Lowest level of an octomino with free and hard walls

· A B C
D E F ·
G H · ·

In the union of these 8 unit squares, a particle has the energy ∫|∇ψ|² + ∮αψ², so that ∂ψ/∂n + αψ = 0 on the boundary. Here α = ∞ (hard, ψ = 0) along the left of DG, the left of A and the bottom of F; and α = 0 (free, or Neumann) on every other wall. Bound the lowest eigenvalue λ, in the continuum. How does λ respond to a change of one wall?

Bounds are rounded outwards (lower ones down, upper ones up). Gaps come from the printed bounds.

Along a straight run of squares, the energy per unit probability is at least the lowest level of an interval with the same length and end coefficients.

direction | runs | length | α at the ends | level ≥
along x | ABC, DEF | 3 | 0, ∞ | 0.274
along x | GH | 2 | 0, ∞ | 0.616
along y | AEH | 3 | 0, 0 | 0
along y | BF | 2 | 0, ∞ | 0.616
along y | C | 1 | 0, 0 | 0
along y | DG | 2 | 0, 0 | 0

No square's two runs are cheaper than A's, so slicing gives λ ≥ 0.274.

From above, try a piecewise bilinear ψ with these corner values:

 ·  0  8 16 19
 0  0  6 12 20
 0  1  0  0  ·
 0  0  1  ·  ·

Summed over A to H, ∫|∇ψ|² = (304 + 352 + 220 + 4 + 124 + 576 + 4 + 4)/6 = 794/3 and ∫ψ² = (592 + 4144 + 10204 + 4 + 160 + 1008 + 4 + 10)/36 = 8063/18. So λ ≤ 4764/8063 ≤ 0.5909.

Hersch's method gives each shared edge its own number p, and adds p∫ψ² over that edge to the energy on one side and −p∫ψ² on the other, which changes nothing in total. Each square then separates into intervals with these Robin coefficients at their ends (α at walls), and λ is at least the lowest square's level. The table gives each interval's two coefficients and its ground state, with rounded constants and coordinates measured within the square, and adds up the exact levels, each rounded down.

square | x ends: ground state | y ends: ground state | level ≥
A | (∞, −0.87): sin(0.616x) | (0.1, 0): cos(0.311(1−y)) | 0.380 + 0.096 = 0.476
B | (0.87, −0.58): sinh(0.443x + 0.56) | (0.88, 0): cos(0.820(1−y)) | −0.196 + 0.673 = 0.477
C | (0.58, 0): cos(0.695(1−x)) | (0, 0): 1 | 0.483
D | (∞, −0.86): sin(0.639x) | (0.07, 0): cos(0.262(1−y)) | 0.408 + 0.068 = 0.476
E | (0.86, −0.16): cos(0.673x − 0.91) | (0.14, −0.1): cos(0.160y − 0.72) | 0.453 + 0.025 = 0.478
F | (0.16, 0): cos(0.390(1−x)) | (∞, −0.88): sin(0.593y) | 0.151 + 0.351 = 0.502
G | (∞, −0.81): sin(0.741x) | (0, −0.07): cosh(0.268y) | 0.548 − 0.072 = 0.476
H | (0.81, 0): cos(0.795(1−x)) | (0, −0.14): cosh(0.383y) | 0.631 − 0.147 = 0.484

Hence λ ≥ 0.476, set by A, D and G. Subdividing tightens this. Each row below uses the optimal p on its grid for the lower bound, and Rayleigh–Ritz with piecewise biquadratic functions for the upper one. Graded parts grow as 1:3:5:… from both ends.

parts per side | numbers p | functions | lower | upper | gap/upper | time
1 | 9 | 36 | 0.482 | 0.544 | 11% | 8 ms
2 equal | 50 | 138 | 0.506 | 0.538 | 5.9% | 10 ms
4 graded | 228 | 534 | 0.521 | 0.533 | 2.3% | 30 ms
8 graded | 968 | 2094 | 0.5271 | 0.5313 | 0.79% | 0.1 s
16 graded | 3984 | 8286 | 0.5292 | 0.5308 | 0.30% | 0.5 s

With a single wall changed, the same two methods give these enclosures of λ, for seven of the ten walls.

wall | α | lower | upper
left of A | ∞ → 0 | 0.3770 | 0.3801
bottom of F | ∞ → 0 | 0.3340 | 0.3361
left of DG | ∞ → 0 | 0.413 | 0.434
top of D | 0 → ∞ | 0.5321 | 0.5338
right of H | 0 → ∞ | 0.5356 | 0.5367
top of ABC | 0 → ∞ | 1.437 | 1.480
right of C | 0 → ∞ | 1.263 | 1.294